Lower bounds from smaller clusters, for charges (+2, −1, −2, +3, −2) of masses (5, 3, 2, 1.5, 1)

Five point charges move in continuous three-dimensional space, with H = Σ pᵢ²/2mᵢ + Σᵢ<ⱼ qᵢqⱼ/rᵢⱼ and ħ = 1. Particles 1 to 5 have charges +2, −1, −2, +3, −2 and masses 5, 3, 2, 1.5, 1. E is the bottom of the spectrum, at zero total momentum. Labels such as 12 name groups of particles. Bound E by splitting H.

Bounds are rounded outwards (lower ones down, upper ones up). Gaps, and percentages of them, come from the printed numbers.

If H is split into pieces, E is at least the sum of their ground energies. An attraction −g/r with kinetic energy νk²/2, where the momentum k is conjugate to the separation, has the ground energy −g²/(2ν). An isolated pair has ν = 1/mᵢ + 1/mⱼ:
attracting pairs | g | ν | energy alone
12 | 2 | 8/15 | −3.75
13 | 4 | 0.7 | −80/7
15 | 4 | 1.2 | −20/3
24 | 3 | 1 | −4.5
34 | 6 | 7/6 | −108/7
45 | 6 | 5/3 | −10.8

Drop the repulsions (14, 23, 25, 35) and divide each particle's kinetic energy equally among its attractions. Rounded down, the pairs get ν₁₂ = 7/30; ν₁₃ = 0.3166; ν₁₅ = 17/30; ν₂₄ = 7/18; ν₃₄ = 0.4722; ν₄₅ = 13/18, so E ≥ −½[4/(7/30) + 16/0.3166 + 16/(17/30) + 9/(7/18) + 36/0.4722 + 36/(13/18)] ≥ −122.572. Better, particle 1 gives 0.27 to 12, 0.54 to 13 and 0.19 to 15; 2 gives 0.49 to 12 and 0.51 to 24; 3 gives 0.65 to 13 and 0.35 to 34; 4 gives 0.23 to 24, 0.71 to 34 and 0.06 to 45; 5 gives 0.39 to 15 and 0.61 to 45. Then ν₁₂ = 0.2173; ν₁₃ = 0.433; ν₁₅ = 0.428; ν₂₄ = 0.3233; ν₃₄ = 0.6483; ν₄₅ = 0.65, and E ≥ −½[4/0.2173 + 16/0.433 + 16/0.428 + 9/0.3233 + 36/0.6483 + 36/0.65] ≥ −115.748.

At zero total momentum p₁ can be eliminated, and any combination Σcₙpₙ with cⱼ − cᵢ = 1 (and c₁ = 0) is conjugate to the separation of i and j. A semidefinite program picks
k₁₂ = p₂ + 0.236p₃ + 0.347p₄ + 0.247p₅, ν₁₂ = 0.301
k₁₃ = 0.322p₂ + p₃ + 0.522p₄ + 0.329p₅, ν₁₃ = 0.516
k₁₅ = 0.192p₂ + 0.188p₃ + 0.316p₄ + p₅, ν₁₅ = 0.683
k₂₄ = −0.515p₂ + 0.116p₃ + 0.485p₄ + 0.125p₅, ν₂₄ = 0.509
k₃₄ = 0.119p₂ − 0.378p₃ + 0.622p₄ + 0.176p₅, ν₃₄ = 0.872
k₄₅ = −0.07p₂ − 0.099p₃ − 0.388p₄ + 0.612p₅, ν₄₅ = 1.083
To three decimals, Σνk² is 0.532p₂² + 0.699p₃² + 0.865p₄² + 1.198p₅² + 0.399p₂·p₃ + 0.399p₂·p₄ + 0.398p₂·p₅ + 0.4p₃·p₄ + 0.399p₃·p₅ + 0.399p₄·p₅, and twice the kinetic energy is 0.533p₂² + 0.7p₃² + 0.867p₄² + 1.2p₅² + 0.4p₂·p₃ + 0.4p₂·p₄ + 0.4p₂·p₅ + 0.4p₃·p₄ + 0.4p₃·p₅ + 0.4p₄·p₅. Unrounded, the latter minus the former is positive semidefinite. So E ≥ −½[4/0.301 + 16/0.516 + 16/0.683 + 9/0.509 + 36/0.872 + 36/1.083] ≥ −79.965.

A triple can also keep part of a repulsion. Each takes a positive part of the kinetic form, which fixes its three ν (rounded here, with their shares of the isolated values; the rest of each is spent in triples that lack that pair). Its energy is at least inf (hφ)/φ for its Hamiltonian h and any φ > 0 (Barta). Here log φ is a polynomial of 255 terms in compactified distances, and Bernstein expansions verify the infimum. With optimized shares:
123: potential −0.66/r₁₂ − 0.56/r₁₃ + 0.72/r₂₃, with ν₁₂ = 0.12621 (24%), ν₁₃ = 0.09086 (13%), ν₂₃ = 0.01184 (1.4%). Its pair 12 alone would have −1.726, and the triple is above −1.7410.
125: potential −0.68/r₁₂ − 0.72/r₁₅ + 0.8/r₂₅, with ν₁₂ = 0.1373 (26%), ν₁₅ = 0.1539 (13%), ν₂₅ = 0.0293 (2.2%). Its pair 15 alone would have −1.684, and the triple is above −1.7002.
135: potential −0.84/r₁₃ − 1.04/r₁₅ + 1.08/r₃₅, with ν₁₃ = 0.1422 (20%), ν₁₅ = 0.2141 (18%), ν₃₅ = 0.0328 (2.2%). Its pair 15 alone would have −2.526, and the triple is above −2.5469.
124: potential −0.66/r₁₂ − 0.78/r₂₄ + 0.72/r₁₄, with ν₁₂ = 0.1655 (31%), ν₂₄ = 0.2107 (21%), ν₁₄ = 0.0072 (0.83%). Its pair 24 alone would have −1.444, and the triple is above −1.6030.
134: potential −2.6/r₁₃ − 2.76/r₃₄ + 3.18/r₁₄, with ν₁₃ = 0.4291 (61%), ν₃₄ = 0.4835 (41%), ν₁₄ = 0.0224 (2.6%). Its pair 34 alone would have −7.878, and the triple is above −7.9317.
234: potential −1.2/r₂₄ − 0.96/r₃₄ + 1.28/r₂₃, with ν₂₄ = 0.2835 (28%), ν₃₄ = 0.1854 (16%), ν₂₃ = 0.0188 (2.3%). Its pair 24 alone would have −2.540, and the triple is above −2.5557.
245: potential −1.02/r₂₄ − 1.02/r₄₅ + 1.2/r₂₅, with ν₂₄ = 0.2376 (24%), ν₄₅ = 0.2376 (14%), ν₂₅ = 0.0155 (1.2%). Its pair 45 alone would have −2.189, and the triple is above −2.2080.
345: potential −2.28/r₃₄ − 2.7/r₄₅ + 2.92/r₃₅, with ν₃₄ = 0.4300 (37%), ν₄₅ = 0.6020 (36%), ν₃₅ = 0.0668 (4.5%). Its pair 45 alone would have −6.055, and the triple is above −6.1120.
145: potential −2.24/r₁₅ − 2.28/r₄₅ + 2.1/r₁₄, with ν₁₅ = 0.6808 (57%), ν₄₅ = 0.6963 (42%), ν₁₄ = 0.0090 (1.0%). Its pair 45 alone would have −3.733, and the triple is above −4.6110.
So E ≥ −1.7410 − 1.7002 − 2.5469 − 1.6030 − 7.9317 − 2.5557 − 2.2080 − 6.1120 − 4.6110 ≥ −31.010.

From above, 300 correlated Gaussians give E ≤ −24.629, in ball arithmetic. Relative to that energy:
pieces | E ≥ | gap | seconds
pairs, equal shares | −122.572 | 398% | –
pairs, tuned shares | −115.748 | 370% | –
pairs, mixed momenta | −79.965 | 225% | 0.07
triples | −31.010 | 26% | 270
Thus −31.010 ≤ E ≤ −24.629, from the row for triples. Triples close 88% of the gap that pairs leave.

The rest is uncertified. The triples' own trial energies add up to −30.794, so up to about 3.4% of their gap comes from bounding them, and the rest from the splitting. With the repulsions dropped, the best triples would give about −77.2. In the Gaussian state the repulsion is 12.5 (14), 4.04 (23), 3.52 (25) and 8.08 (35), or 51% of the pairs' gap of 55.336. Each triple's mean in that state exceeds its bound. The last column is the loss, relative to |E|, of the best splitting without that triple and its copies.
triple | mean | excess, over all copies | loss without it
123 | −1.2808 | 0.4602 | 2.1%
125 | −1.1224 | 0.5778 | 2.1%
135 | −1.8915 | 0.6554 | 4.7%
124 | −1.1325 | 0.4705 | 2.1%
134 | −7.2559 | 0.6758 | 28%
234 | −1.8008 | 0.7549 | 7.2%
245 | −1.4062 | 0.8018 | 5.0%
345 | −4.9444 | 1.1676 | 21%
145 | −3.7947 | 0.8163 | 16%

The relaxations' optimal ⟨1/r⟩, beside the Gaussian state's:
pairs | coupling | pairs' optimum | triples' optimum | Gaussians
12 | −2 | 6.64 | 3.3 | 2.61
13 | −4 | 7.75 | 4.2 | 3.81
14 | +6 | dropped | 1.7 | 2.09
15 | −4 | 5.86 | 2.8 | 2.56
23 | +2 | dropped | 1.5 | 2.02
24 | −3 | 5.89 | 2.8 | 2.27
25 | +2 | dropped | 1.1 | 1.76
34 | −6 | 6.88 | 3.7 | 3.83
35 | +4 | dropped | 1.3 | 2.02
45 | −6 | 5.54 | 2.8 | 2.82